Closed-form bounds for a C₁₄H₁₄ non-Kekulé diradical with one hexagon in the Hubbard model

The molecule is C₁₄H₁₄, with the SMILES [CH2]C([CH2])=Cc1cc(C=C)ccc1C=C. Its 14 carbons, numbered in that order, have one π orbital each, and the 14 bonds are 1–2–3, 4–5–6–7–8–9, 10–11–12–13–14, 2–4, 5–12 and 7–10. The Hamiltonian is H = −t Σ hᵢⱼ + U Σ nᵢ↑nᵢ↓, where hᵢⱼ = Σσ (c†ᵢσ cⱼσ + h.c.) hops along a bond. Here t = 1 and U = 12, so energies are in units of t.

We bracket E₀, the lowest energy of this finite lattice model with 14 π electrons, from the bond graph and its spectrum. Working figures are rounded, while bounds come from interval arithmetic.

Bounds are rounded outwards (lower ones down, upper ones up), and working figures to the nearest. Gaps and percentages come from the printed bounds.

The graph is bipartite, with the eight atoms 1, 3, 4, 6, 8, 10, 12 and 14 on one sublattice and six on the other, so by Lieb's theorem the ground state has spin 1. Its adjacency matrix A has two zero eigenvalues, and the others are ±x, where y = x² solves y⁶ − 14y⁵ + 73y⁴ − 179y³ + 213y² − 114y + 20 = 0. So x = 2.3181, 1.8229, 1.6492, 1.1205, 1 and 0.5727. Dropping the repulsion gives E₀ ≥ −2Σx ≥ −16.967.

At half filling the repulsion equals 6Σ(nᵢ − 1)². Give each atom all of its repulsion and half of each hop. Its d neighbours act as one orbital with hopping √d/2, so that star's lowest energy is 3 − √(9 + d). With four of degree 1, six of degree 2 and four of degree 3, E₀ ≥ −4×0.1623 − 6×0.3167 − 4×0.4642 = −4.4062.

Langer and Mattis's bound splits H − 42 by spin, into two copies of Tσ + 3Σsᵢ(nᵢσ − ½), where Tσ is one spin's hopping and sᵢ = 2nᵢ,−σ − 1 = ±1 is conserved. With s the diagonal matrix of those signs, each is at least −½tr√(A² + 9 − 3(As + sA)). Changing sign on one sublattice reverses only the last term, so by concavity it can be dropped:
E₀ ≥ 42 − tr√(A² + 9) ≈ 42 − 2(3.7913 + 3.5104 + 3.4234 + 3.2024 + 3.1623 + 3.0542) − 2×3 = −4.2880, and the certified bound is E₀ ≥ −4.288.

Counting closed walks avoids the eigenvalues. From tr A² = 28, Jensen's inequality gives E₀ ≥ 42 − 14√(2 + 9) ≥ −4.433. The graph has 14 bonds, 18 two-bond paths, 21 three-bond paths, four three-armed stars and one 6-cycle, so tr A⁴ = 2×14 + 4×18 = 100 and tr A⁶ = 2×14 + 12×18 + 6×21 + 12×4 + 12×1 = 430. The Gauss rule with these moments of y = x² has nodes at the roots of 154y² − 805y + 510, 0.7376 and 4.4896, with weights 9.2897 and 4.7103. It can only overestimate √(y + 9), whose fourth derivative is negative, so E₀ ≥ −4.289, which recovers 99% of the 0.145 that Jensen lost.

For upper bounds, let the two spins fill the negative levels of −A with opposite staggered potentials ±Δ. At Δ = 5.8, with ω = √(x² + Δ²), each eigenvalue ±x contributes −x²/ω to the hopping energy and Δ/ω to the total staggered moment.

x | eigenvalues | ω | x²/ω | Δ/ω
2.3181 | 2 | 6.246 | 0.860 | 0.929
1.8229 | 2 | 6.080 | 0.547 | 0.954
1.6492 | 2 | 6.030 | 0.451 | 0.962
1.1205 | 2 | 5.907 | 0.213 | 0.982
1.0000 | 2 | 5.886 | 0.170 | 0.985
0.5727 | 2 | 5.828 | 0.056 | 0.995
0.0000 | 2 | 5.800 | 0.000 | 1.000

The hopping energy is −4.594, and the moment per atom is m = 0.9724. Each atom's double occupancy is (1 − mᵢ²)/4, and uneven moments only lower the total, so this spin-density wave's repulsion is at most 42(1 − m²) ≈ 2.286, and E₀ ≤ −2.308. A self-consistent unrestricted determinant reaches −2.312, with |n↑ − n↓| = 0.99 (1, 3, 9, 14), 0.97 (4, 6, 8, 10, 11, 13) and 0.96 (2, 5, 7, 12) on the atoms in brackets.

A product of singlets puts the six-electron ground state on the hexagon {5, 6, 7, 10, 11, 12} (at most −1.3998) and the two-electron one on 2–4, 8–9 and 13–14 (6 − √40 = −0.3246 each), and leaves one electron on each of atoms 1 and 3. The other five bonds average to zero, so E₀ ≤ −2.373.

With the product of singlets, −4.288 ≤ E₀ ≤ −2.373, a gap of 81% of that state's binding energy from separate atoms. The ground state is also a trial state at any other U′, with energy E₀ + (U′ − 12)D, where D = Σ⟨nᵢ↑nᵢ↓⟩. Langer and Mattis's bound is −7.264 at U′ = 6 and −1.423 at U′ = 39, so (−1.423 + 2.373)/27 ≤ D ≤ (−2.373 + 7.264)/6. The mean double occupancy D/14 therefore lies between 0.002 and 0.059.